A Delsarte–Yudin test of an eigenspace embedding of the triangular graph T(7) with all antipodes as a ground state of exp(−2r)/r on S¹³

N = 42 classical particles lie on the unit sphere in ℝ¹⁴, and r is the chord between two. The energy E sums exp(−2r)/r over all 861 pairs, and E₀ is its minimum. The candidate is the vertices of the triangular graph T(7), which is distance-regular with intersection array {10, 4; 1, 4}, projected on the eigenspace −2 of its adjacency matrix and normalized, together with their negatives.

Bounds are rounded outwards (lower ones down, upper ones up). Unlike other decimals, differences from a bound (also as percentages) use its printed value.

A vertex has 10, 10 others at graph distances 1, 2. The eigenvalue equation for the inner products t_i at distance i reads 10t₁ = −2, 1 + 5t₁ + 4t₂ = −2t₁, so they are −1/5, 1/10. Their squares sum to 3/2 over all vertices, which confirms the dimension 21/(3/2) = 14. The negatives repeat each count with the opposite sign.

Write exp(−2r)/r as f(t), with t = x·y = 1 − r²/2. The zonal polynomials of S¹³ are P₁ = t, P₂ = (14t² − 1)/13, P₃ = (16t³ − 3t)/13, P₄ = (96t⁴ − 32t² + 1)/65, … Decimals are calculated from unrounded values, and then rounded.
t | partners n | f | P₂ | P₃ | P₄
−1 | 1 | 0.0091578 | 1 | −1 | 1
−1/5 | 10 | 0.029126 | −11/325 | 59/1625 | −79/40625
−1/10 | 10 | 0.034711 | −43/650 | 71/3250 | 431/40625
1/10 | 10 | 0.050937 | −43/650 | −71/3250 | 431/40625
1/5 | 10 | 0.062987 | −11/325 | −59/1625 | −79/40625
So E/N = ½ Σ n f = 0.89338. The candidate's structure factors S_k = 1 + Σ n P_k are S₁ = 0, S₂ = 0, S₃ = 0, S₄ = 17658/8125, so it's a 3-design. Any configuration's S_k are sums of squares, and for h = Σ c_k P_k,
2E/N = 42c₀ − h(1) + Σ n (f − h) + Σ_(k≥1) c_k S_k.
A bound needs h ≤ f and c₁, c₂, … ≥ 0.

In an ideal 3-design, the 41 partners would have Σt = −1, Σt² = 2, Σt³ = −1. Gauss quadrature puts them at the roots of 27t² + 13t − 1, that is at −0.549, 0.0675, with weights 6.11, 34.89. Let h touch f nearby. The divided differences of f at −5/9, −5/9, 1/10, 1/10 are
order 0: 0.016653, 0.016653, 0.050937, 0.050937
order 1: 0.024236, 0.052297, 0.10423
order 2: 0.042805, 0.07922
order 3: 0.055548
Newton's products expand as
t + 5/9 = 5/9 + P₁
(t + 5/9)² = 431/1134 + (10/9) P₁ + (13/14) P₂
(t + 5/9)²(t − 1/10) = 67/1620 + (499/1296) P₁ + (169/180) P₂ + (13/16) P₃
So h = 0.048684 + 0.093185 P₁ + 0.091901 P₂ + 0.045133 P₃. The slack f − h = (t + 5/9)²(t − 1/10)² f⁽⁴⁾(ξ)/24 is nonnegative, like every derivative of f. Hence E₀/N ≥ (42c₀ − h(1))/2 ≈ (42 × 0.048684 − 0.2789)/2, and
0.8829 ≤ E₀/N ≤ 0.8934.

These bounds differ by 0.0105, which is 6.7% of the 0.157 saved over random positions. Of the slack, 32.9% comes from t = −1, 26.3% from t = −1/5, 21.0% from t = −1/10 and 19.8% from t = 1/5. The candidate is not a ground state: numerical descent reaches a verified E/N ≤ 0.8897, which is below the candidate's E/N by 0.00368, or 35% of the gap. So 0.8829 ≤ E₀/N ≤ 0.8897.

Lower degrees give 0.817 (degree 1, contacts at −0.024) and 0.864 (degree 2, contacts at −1, 0.025).